Pairing of 16 active electrons in Hückel levels of a truncated icosahedron: quasi-spin bounds

Above a frozen core, the model keeps seven levels (g_u, g_g+h_g, h_u, t_1u, t_1g, h_g, t_2u) at ε = 0, 0.56, 0.94, 1.7, 1.94, 2.86, 3 (in model units), with room for Ω = 4, 9, 5, 3, 3, 5, 3 time-reversed pairs. All 16 electrons are paired (seniority 0). With p_j pairs in level j, and S₊ = Σ S_j₊ creating a pair in any state,
H = 1.12 p₂ + 1.88 p₃ + 3.4 p₄ + 3.88 p₅ + 5.72 p₆ + 6 p₇ − G S₊S₋, G = 0.25.
Bound the lowest energy E in this sector.

Bounds are rounded outwards (lower ones down, upper ones up), and the terms that go into them to the safe side. Gaps come from the printed numbers, unless stated otherwise.

The levels are quasi-spins 2, 9/2, 5/2, 3/2, 3/2, 5/2, 3/2, with S_j₊S_j₋ = p_j(Ω_j − p_j + 1). The Fermi sea p = (4, 4, 0, 0, 0, 0, 0) gives E ≤ 4.48 − 0.25·(4·1 + 4·6) = −2.52. The total quasi-spin is ≤ 16, so its Casimir gives S₊S₋ ≤ 8·25 = 200 and E ≥ 4.48 − 0.25·200 = −45.52. The state φ that attains 200 fills each level to 1/4, and has energy (1/4)·87.92 − 50 ≤ −28.02.

Schur complement. The state φ draws 8 of 32 places without replacement, so its energy variance is (8·24/31)·[380.3968/32 − (87.92/32)²] ≤ 26.872. Orthogonal to φ the quasi-spin is ≤ 15, so S₊S₋ ≤ 7·24 and H ≥ 4.48 − 0.25·168 = −37.52. The lower root of (−28.02 − E)(−37.52 − E) = 26.872 gives E ≥ −39.81.

Cauchy–Schwarz. With weights w = 0.15, 0.27, 0.15, 0.11, 0.1, 0.14, 0.08 of sum 1, S₊S₋ ≤ Σ S_j₊S_j₋/w_j, so H ≥ Σ f_j(p_j) with convex f_j:
f₁ = −(0.25/0.15) p(5 − p), increments −6.67, −3.33, 0, 3.33
f₂ = 1.12 p − (0.25/0.27) p(10 − p), increments −7.21, −5.36, −3.51, −1.66, …, 7.60
f₃ = 1.88 p − (0.25/0.15) p(6 − p), increments −6.45, −3.12, 0.21, 3.55, 6.88
f₄ = 3.4 p − (0.25/0.11) p(4 − p), increments −3.42, 1.13, 5.67
f₅ = 3.88 p − (0.25/0.1) p(4 − p), increments −3.62, 1.38, 6.38
f₆ = 5.72 p − (0.25/0.14) p(6 − p), increments −3.21, 0.36, 3.93, 7.51, 11.08
f₇ = 6 p − (0.25/0.08) p(4 − p), increments −3.38, 2.88, 9.13
The 8 smallest increments end at −3.38 (next: −3.33) and give p = (1, 3, 1, 1, 1, 0, 1), so E ≥ −6.667 − 16.085 − 6.454 − 3.419 − 3.62 + 0 − 3.375 ≥ −39.62.

Two-level pieces. Write H as a sum of six pieces, each with one step of the spectrum and a share of G, so that E is at least the sum of their minima. With q pairs above level k, a piece is tridiagonal in q, for two quasi-spins that Perron–Frobenius makes maximal.
k | piece | quasi-spins | q | lowest ≥
1 | 1.12 q − 0.0475 S₊S₋ | 2, 14 | 4 to 8 | −2.368
2 | 0.76 q − 0.0425 S₊S₋ | 13/2, 19/2 | 0 to 8 | −5.547
3 | 1.52 q − 0.075 S₊S₋ | 9, 7 | 0 to 8 | −11.047
4 | 0.48 q − 0.02 S₊S₋ | 21/2, 11/2 | 0 to 8 | −3.108
5 | 1.84 q − 0.0625 S₊S₋ | 12, 4 | 0 to 8 | −10.297
6 | 0.28 q − 0.0025 S₊S₋ | 29/2, 3/2 | 0 to 3 | −0.451
Piece 1 has diagonal (−0.46, −0.385, −0.12, 0.335, 0.98) and off-diagonal −0.0475·(√480, √828, √924, √672). Shifted by 2.368, its pivots are 1.91, 1.42, 0.928, 0.457, 0.028 > 0.
Piece 6 has diagonal (−0.44, −0.13, 0.19, 0.52) and off-diagonal −0.0025·(√528, √644, √432). Shifted by 0.451, its pivots are 0.0110, 0.0210, 0.449, 0.96 > 0.
Summing all six, E ≥ −32.82.

Barta. No off-diagonal element of H is positive, so E is at least the least local energy Hψ/ψ of any ψ > 0. With the amplitude Π x_j^p_j on each placement of the 8 pairs, Hψ/ψ = Σ 2ε_j p_j − G[8 + (Σ p_j/x_j)(Σ (Ω_j − p_j) x_j)]. For x = 1, 0.841, 0.756, 0.629, 0.598, 0.503, 0.491, the five lowest of the 2,236 fillings p and the highest are
(0, 0, 2, 3, 3, 0, 0): 25.6 − 0.25·(8 + 12.4318·17.825) ≥ −31.80
(0, 0, 0, 3, 3, 2, 0): 33.28 − 0.25·(8 + 13.7624·18.331) ≥ −31.79
(4, 4, 0, 0, 0, 0, 0): 4.48 − 0.25·(8 + 8.7563·15.654) ≥ −31.79
(0, 3, 5, 0, 0, 0, 0): 12.76 − 0.25·(8 + 10.181·16.715) ≥ −31.79
(0, 8, 0, 0, 0, 0, 0): 8.96 − 0.25·(8 + 9.5125·16.29) ≥ −31.78
(4, 0, 0, 0, 0, 1, 3): 23.72 − 0.25·(8 + 12.099·17.042) ≥ −29.83
So E ≥ −31.80.

The projected BCS state (S₁₊ + 0.85 S₂₊ + 0.77 S₃₊ + 0.63 S₄₊ + 0.6 S₅₊ + 0.49 S₆₊ + 0.48 S₇₊)⁸|0⟩/8! has a squared norm of about 73323, the t⁸ coefficient of (1 + t)⁴ (1 + 0.7225 t)⁹ (1 + 0.5929 t)⁵ (1 + 0.3969 t)³ (1 + 0.36 t)³ (1 + 0.2401 t)⁵ (1 + 0.2304 t)³. It has ⟨p⟩ ≈ 1.58, 2.86, 1.38, 0.601, 0.555, 0.652, 0.377 and, from unrounded values, Σ 2ε_j⟨p_j⟩ ≤ 15.97211 and ⟨S₊S₋⟩ ≥ 188.48374, so E ≤ 15.97211 − 0.25·188.48374 ≤ −31.1488. Barta's least and greatest local energies Hψ/ψ for a converged ψ > 0 (2,236 components, 90 ms) give −31.1500 ≤ E ≤ −31.1499, with ⟨p⟩ ≈ 1.58, 2.86, 1.37, 0.607, 0.553, 0.656, 0.375. That upper bound is a gain of 28.6299 on the sea, of which this projected state misses 0.0038%.

The column G = 0.25 gives the gap from each lower bound above to −31.1499, as a share of that gain. The other two use their own gains, and retuned, unrounded bounds.
method | G = 0.0625 | G = 0.25 | G = 1 | time
Casimir | 334% | 50% | 11% | <1 ms
Schur | 317% | 30% | 0.54% | <1 ms
Cauchy–Schwarz | 52% | 30% | 28% | 80 ms
two-level pieces | 92% | 5.8% | 0.30% | 0.2 s
Barta | 34% | 2.3% | 0.14% | 50 ms